Lower bounds from smaller clusters, for an exciton on a neutral double donor with hole mass 3 and electron masses 5, 1.5 and 1 in a plane

Five point charges move in a continuous plane, with H = Σ pᵢ²/2mᵢ + Σᵢ<ⱼ qᵢqⱼ/rᵢⱼ and ħ = 1. Particles 1 to 5 have charges +2, −1, +1, −1, −1 and masses ∞, 5, 3, 1.5, 1. E is the bottom of the spectrum. Labels such as 12 name groups of particles. Bound E by splitting H.

Bounds are rounded outwards (lower ones down, upper ones up). Gaps, and percentages of them, come from the printed numbers.

If H is split into pieces, E is at least the sum of their ground energies. An attraction −g/r with kinetic energy νk²/2, where the momentum k is conjugate to the separation, has the ground energy −2g²/ν. An isolated pair has ν = 1/mᵢ + 1/mⱼ:
attracting pairs | g | ν | energy alone
12 | 2 | 0.2 | −40
14 | 2 | 2/3 | −12
15 | 2 | 1 | −8
23 | 1 | 8/15 | −3.75
34 | 1 | 1 | −2
35 | 1 | 4/3 | −1.5

Drop the repulsions (13, 24, 25, 45) and divide each particle's kinetic energy equally among its attractions. Rounded down, the pairs get ν₁₂ = 0.1; ν₁₄ = 1/3; ν₁₅ = 0.5; ν₂₃ = 0.2111; ν₃₄ = 4/9; ν₃₅ = 11/18, so E ≥ −2[4/0.1 + 4/(1/3) + 4/0.5 + 1/0.2111 + 1/(4/9) + 1/(11/18)] ≥ −137.25. Better, particle 2 gives all to 12; 3 gives 0.75 to 23 and 0.25 to 34; 4 gives 0.75 to 14 and 0.25 to 34; 5 gives 0.67 to 15 and 0.33 to 35. Then ν₁₂ = 0.2; ν₁₄ = 0.5; ν₁₅ = 0.67; ν₂₃ = ν₃₄ = 0.25; ν₃₅ = 0.33, and E ≥ −2[4/0.2 + 4/0.5 + 4/0.67 + 2 × 1/0.25 + 1/0.33] ≥ −90.01.

Any combination Σcₙpₙ with cⱼ − cᵢ = 1 (and c₁ = 0) is conjugate to the separation of i and j. A semidefinite program picks
k₁₂ = p₂ + 0.129p₃ + 0.018p₄ + 0.022p₅, ν₁₂ = 0.1961
k₁₄ = 0.002p₂ + 0.103p₃ + p₄ + 0.02p₅, ν₁₄ = 0.555
k₁₅ = 0.001p₂ + 0.063p₃ + 0.01p₄ + p₅, ν₁₅ = 0.769
k₂₃ = −0.115p₂ + 0.885p₃ + 0.107p₄ + 0.126p₅, ν₂₃ = 0.269
k₃₄ = −0.008p₂ − 0.454p₃ + 0.546p₄ − 0.062p₅, ν₃₄ = 0.355
k₃₅ = −0.005p₂ − 0.288p₃ − 0.033p₄ + 0.712p₅, ν₃₅ = 0.441
To three decimals, Σνk² is 0.2p₂² + 0.333p₃² + 0.665p₄² + 0.999p₅² − 0.001p₃·p₅, and twice the kinetic energy is 0.2p₂² + 0.333p₃² + 0.667p₄² + p₅². Unrounded, the latter minus the former is positive semidefinite. So E ≥ −2[4/0.1961 + 4/0.555 + 4/0.769 + 1/0.269 + 1/0.355 + 1/0.441] ≥ −83.22.

A triple can also keep part of a repulsion. Each takes a positive part of the kinetic form, which fixes its three ν (rounded here, with their shares of the isolated values; the rest of each is spent in triples that lack that pair). Its energy is at least inf (hφ)/φ for its Hamiltonian h and any φ > 0 (Barta). Here log φ is a polynomial of 255 terms in compactified distances, and Bernstein expansions verify the infimum. With optimized shares:
124: potential −0.7/r₁₂ − 1.14/r₁₄ + 1/r₂₄, with ν₁₂ = 0.06906 (35%), ν₁₄ = 0.23190 (35%), ν₂₄ = 0.26863 (31%). Its pair 12 alone would have −14.19, and the triple is above −14.773.
125: potential −0.44/r₁₂ − 1.12/r₁₅ + 1/r₂₅, with ν₁₂ = 0.04358 (22%), ν₁₅ = 0.27521 (28%), ν₂₅ = 0.28683 (24%). Its pair 15 alone would have −9.116, and the triple is above −9.233.
145: potential −0.4/r₁₄ − 0.52/r₁₅ + 0.55/r₄₅, with ν₁₄ = 0.1699 (25%), ν₁₅ = 0.2799 (28%), ν₄₅ = 0.3448 (21%). Its pair 15 alone would have −1.932, and the triple is above −1.959.
123: potential −0.86/r₁₂ − 1/r₂₃ + 1.06/r₁₃, with ν₁₂ = 0.08734 (44%), ν₂₃ = 0.19473 (37%), ν₁₃ = 0.04954 (15%). Its pair 12 alone would have −16.94, and the triple is above −17.071.
345: potential −0.31/r₃₄ − 0.52/r₃₅ + 0.45/r₄₅, with ν₃₄ = 0.2066 (21%), ν₃₅ = 0.4289 (32%), ν₄₅ = 0.0756 (4.5%). Its pair 35 alone would have −1.261, and the triple is above −1.282.
134: potential −0.46/r₁₄ − 0.69/r₃₄ + 0.64/r₁₃, with ν₁₄ = 0.2518 (38%), ν₃₄ = 0.4960 (50%), ν₁₃ = 0.0604 (18%). Its pair 34 alone would have −1.920, and the triple is above −2.153.
135: potential −0.36/r₁₅ − 0.48/r₃₅ + 0.3/r₁₃, with ν₁₅ = 0.3432 (34%), ν₃₅ = 0.4897 (37%), ν₁₃ = 0.0284 (8.5%). Its pair 35 alone would have −0.9410, and the triple is above −1.442, by a smaller φ of 71 terms.
No attraction goes to 234 or 235. So E ≥ −14.773 − 9.233 − 1.959 − 17.071 − 1.282 − 2.153 − 1.442 ≥ −47.92.

From above, 300 correlated Gaussians give E ≤ −45.42, in ball arithmetic. Relative to that energy:
pieces | E ≥ | gap | seconds
pairs, equal shares | −137.25 | 202% | –
pairs, tuned shares | −90.01 | 98% | –
pairs, mixed momenta | −83.22 | 83% | 0.05
triples | −47.92 | 5.5% | 300
Thus −47.92 ≤ E ≤ −45.42, from the row for triples. Triples close 93% of the gap that pairs leave.

The rest is uncertified. The triples' own trial energies add up to −47.41, so up to about 20% of their gap comes from bounding them, and the rest from the splitting. With the repulsions dropped, the best triples would give about −80.5. In the Gaussian state the repulsion is 4.38 (13), 5.60 (24), 2.95 (25) and 2.09 (45), or 40% of the pairs' gap of 37.80. Each triple's mean in that state exceeds its bound. The last column is the loss, relative to |E|, of the best splitting without that triple and its copies.
triple | mean | excess, over all copies | loss without it
124 | −14.417 | 0.356 | 15%
125 | −8.946 | 0.287 | 9.7%
145 | −1.605 | 0.354 | 1.3%
123 | −16.753 | 0.318 | 12%
345 | −0.773 | 0.509 | 1.3%
134 | −1.847 | 0.306 | 2.7%
135 | −1.088 | 0.354 | 0.69%

The relaxations' optimal ⟨1/r⟩, beside the Gaussian state's:
pairs | coupling | pairs' optimum | triples' optimum | Gaussians
12 | −2 | 40.8 | 39 | 39.5
13 | +2 | dropped | 2.2 | 2.19
14 | −2 | 14.4 | 6.3 | 6.29
15 | −2 | 10.4 | 4.2 | 3.10
23 | −1 | 14.9 | 2.8 | 2.25
24 | +1 | dropped | 5.0 | 5.60
25 | +1 | dropped | 3.5 | 2.95
34 | −1 | 11.3 | 4.0 | 2.92
35 | −1 | 9.07 | 3.7 | 2.92
45 | +1 | dropped | 1.5 | 2.09